Casimir bounds for Mn₁₀ as a supertetrahedron

All 10 sites are Mn²⁺ (s = 5/2). H = Σ J Sᵢ·Sⱼ over 24 bonds (model values, cm⁻¹):
J = 4 on 5–6, 5–7, 5–8, 5–9, 6–7, 6–8, 6–10, 7–9, 7–10, 8–9, 8–10, 9–10
J = 3 on 1–5, 1–6, 1–7, 2–5, 2–8, 2–9, 3–6, 3–8, 3–10, 4–7, 4–9, 4–10
Bound E₀, the lowest of its 6.0×10⁷ energies, by splitting H into solvable pieces.

Bounds are rounded outwards (lower ones down, upper ones up). Gaps, the slack and its shares come from the printed numbers.

If H is a sum of pieces, E₀ is at least the sum of their lowest eigenvalues. S(A) sums the spins on the sites A, so S(A)² = Σ s(s+1) + 2Σ Sᵢ·Sⱼ. Two such spins of sizes a and b, coupled to c (written a ⊗ b → c), have S(A)·S(B) = [c(c+1) − a(a+1) − b(b+1)]/2. Images are under the 24 symmetries generated by (3 4)(6 7)(8 9), (2 3)(5 6)(9 10) and (1 2)(6 8)(7 9).

Minimizing each bond, E₀ ≥ −12×3×(5/2)×(5/2 + 1) − 12×4×(5/2)×(5/2 + 1) = −735. That would need S₅·S(1,2,6,7,8,9) = −6×8.75 = −52.5, below its minimum −40.

A star is a site with some of its neighbours. A linear program shares the couplings among stars:
  2 S₅·S(1,2,6,7,8,9) ≥ −2×(5/2)×(15 + 1) = −80 [6 images]
  S₁·S(5,6,7) ≥ −(5/2)×(15/2 + 1) = −21.25; likewise S₂·S(5,8,9), S₃·S(6,8,10) and S₄·S(7,9,10)
Pairs in several pieces get their full J: 2 + 1 = 3 on 1–5; 2×2 = 4 on 5–6 (and pairs equivalent by symmetry). So E₀ ≥ −6×80 − 4×21.25 = −565. No weights do better: ⟨Sᵢ·Sⱼ⟩ = −85/12 on 1–5, 1–6, 1–7, 2–5, 2–8, 2–9, 3–6, 3–8, 3–10, 4–7, 4–9, 4–10; −155/24 on 5–6, 5–7, 5–8, 5–9, 6–7, 6–8, 6–10, 7–9, 7–10, 8–9, 8–10, 9–10 obeys all such inequalities at this energy. But it makes S(1,5,6,7)² = 35 + 2×(−3×85/12 − 3×155/24) = −46.25, below its minimum 0.

Adding triangles and tetrahedra:
  1.5 S(1,5,6,7)² ≥ 0; likewise S(2,5,8,9)², S(3,6,8,10)² and S(4,7,9,10)²
  0.5 S(5,6,8)² ≥ 0.5×(1/2)×(3/2) = 0.375; likewise S(5,7,9)², S(6,7,10)² and S(8,9,10)²
Pairs in several pieces get their full J: 3 + 1 = 4 on 5–6 (and pairs equivalent by symmetry). Subtract the squares' s(s+1) terms, 30×8.75 = 262.5. So E₀ ≥ 4×0.375 − 262.5 = −261. Bicliques such as S(5,10)·S(6,7,8,9) gain nothing.

S(A)², S(B)² and S(A)·S(B) commute, so mixed pieces are solvable too, bonded or not:
  (119/100) S₅·S(1,2,6,7,8,9) + (11/50) S(1,2,6,7,8,9)² is least at 5/2 ⊗ 6 → 7/2: (119/100)×(−35/2) + (11/50)×42 = −2317/200 [6 images]
  (3/20) S(5,6,7)·S(1,8,9,10) + (39/200) S(5,6,7)² + (1/40) S(1,8,9,10)² is least at 7/2 ⊗ 10 → 13/2: (3/20)×(−77/2) + (39/200)×(63/4) + (1/40)×110 = 37/800 [4 images]
  −(11/25) S(1,5,6)·S(4,9,10) + (39/200) S(1,5,6)² + (39/200) S(4,9,10)² is least at 15/2 ⊗ 15/2 → 15: −(11/25)×(225/4) + (39/200)×(255/4) + (39/200)×(255/4) = 9/80 [6 images]
  −(1/20) S₁·S(8,9,10) + (1/40) S(8,9,10)² is least at 5/2 ⊗ 5/2 → 5: −(1/20)×(25/4) + (1/40)×(35/4) = −3/32 [4 images]
  −(3/5) S₅·S₁₀ ≥ −(3/5)×(5/2)×(5/2) = −15/4; likewise S₆·S₉ and S₇·S₈
Pairs in several pieces get their full J: 11/25 − 11/25 = 0 on 1–2; 119/100 + 2×11/25 + 2×39/100 + 3/20 = 3 on 1–5; 2×11/25 + 1/20 − 1/20 − 2×11/25 = 0 on 1–8; 2×119/100 + 2×11/25 + 2×39/100 + 2×3/20 + 2×1/20 − 11/25 = 4 on 5–6; 4×11/25 + 4×3/20 − 4×11/25 − 3/5 = 0 on 5–10 (and pairs equivalent by symmetry). Subtract the squares' s(s+1) terms, (899/50)×(35/4) = 6293/40. So E₀ ≥ −6×2317/200 + 4×37/800 + 6×9/80 − 4×3/32 − 3×15/4 − 6293/40 = −1188/5.

Any state's mean energy bounds E₀ from above. A collinear state with 3, 4, 5, 7, 8 down frustrates 1–6, 2–9, 3–8, 4–7, 5–7, 5–8, 6–10, 9–10 and gives −8×25 − 8×18.75 + 4×18.75 + 4×25 = −175. In a coupled state Sᵢ acts as gᵢS(A) (projection theorem), with g = 1 at first. Joining A to B adds the energy K times the product S(A)·S(B), where K = Σ J gᵢgⱼ over the bonds between them:
  Align S(1,4) to 5: g = 1/2.
  Align S(2,3) to 5: g = 1/2.
  Align S(5,10) to 5: g = 1/2.
  Align S(6,9) to 5: g = 1/2.
  S(2,3) with S₈, 5 ⊗ 5/2 → 5/2: product (8.75 − 30 − 8.75)/2 = −15, K = 2×3×(1/2) = 3, energy −45; g scales by (30 − 15)/8.75 = 12/7 and −5/7.
  S(2,3,8) with S₇, 5/2 ⊗ 5/2 → 5: product (30 − 8.75 − 8.75)/2 = 6.25, K = 0, energy 0; g scales by 1/2 and 1/2.
  S(1,4) with S(2,3,7,8), 5 ⊗ 5 → 0: product (0 − 30 − 30)/2 = −30, K = 2×3×(1/2)×(1/2) = 1.5, energy −45.
  S(5,10) with S(6,9), 5 ⊗ 5 → 0: product (0 − 30 − 30)/2 = −30, K = 4×4×(1/2)×(1/2) = 4, energy −120.
So E₀ ≤ −2×45 − 120 = −210, with S = 0.

method | certified E₀ | relative gap to −215.26
24 bonds | ≥ −735.00 | 241%
+ 358 stars | ≥ −565.00 | 162%
+ 24 triangles and tetrahedra | ≥ −261.00 | 21%
+ 66 bicliques | ≥ −261.00 | 21%
23 pieces as above | ≥ −237.60 | 10%
best mixed pieces found (0.1 s) | ≥ −237.08 | 10%
SDP, ⟨O†O⟩ ≥ 0 for O linear in the spins (5 moments, <0.1 s) | ≥ −249.38 | 16%
SDP, O quadratic (69 moments, <0.1 s) | ≥ −220.85 | 2.6%
collinear | ≤ −175.00 | 19%
coupled | ≤ −210.00 | 2.4%
matrix-product state (80 multiplets kept, S = 0, 4 s) | ≤ −215.26 | 0

Uncertified ⟨Sᵢ·Sⱼ⟩, averaged over images, in the matrix-product state (coupled state in brackets): −2.32 (−2.50) on 1–5, −2.74 (−2.50) on 5–6. The last split's slack, −215.26 + 237.6 = 22.34, divides among its pieces by how far their means in that state (from unrounded correlations) exceed their minima:
piece | mean | minimum | share with images
−0.44 S(1,5,6)·S(4,9,10) + 0.195 S(1,5,6)² + 0.195 S(4,9,10)² | 1.9 | 0.1125 | 48%
−0.6 S₅·S₁₀ | −1.96 | −3.75 | 24%
1.19 S₅·S(1,2,6,7,8,9) + 0.22 S(1,2,6,7,8,9)² | −10.96 | −11.585 | 17%
0.15 S(5,6,7)·S(1,8,9,10) + 0.195 S(5,6,7)² + 0.025 S(1,8,9,10)² | 0.60 | 37/800 | 10%
−0.05 S₁·S(8,9,10) + 0.025 S(8,9,10)² | −0.03 | −3/32 | 1%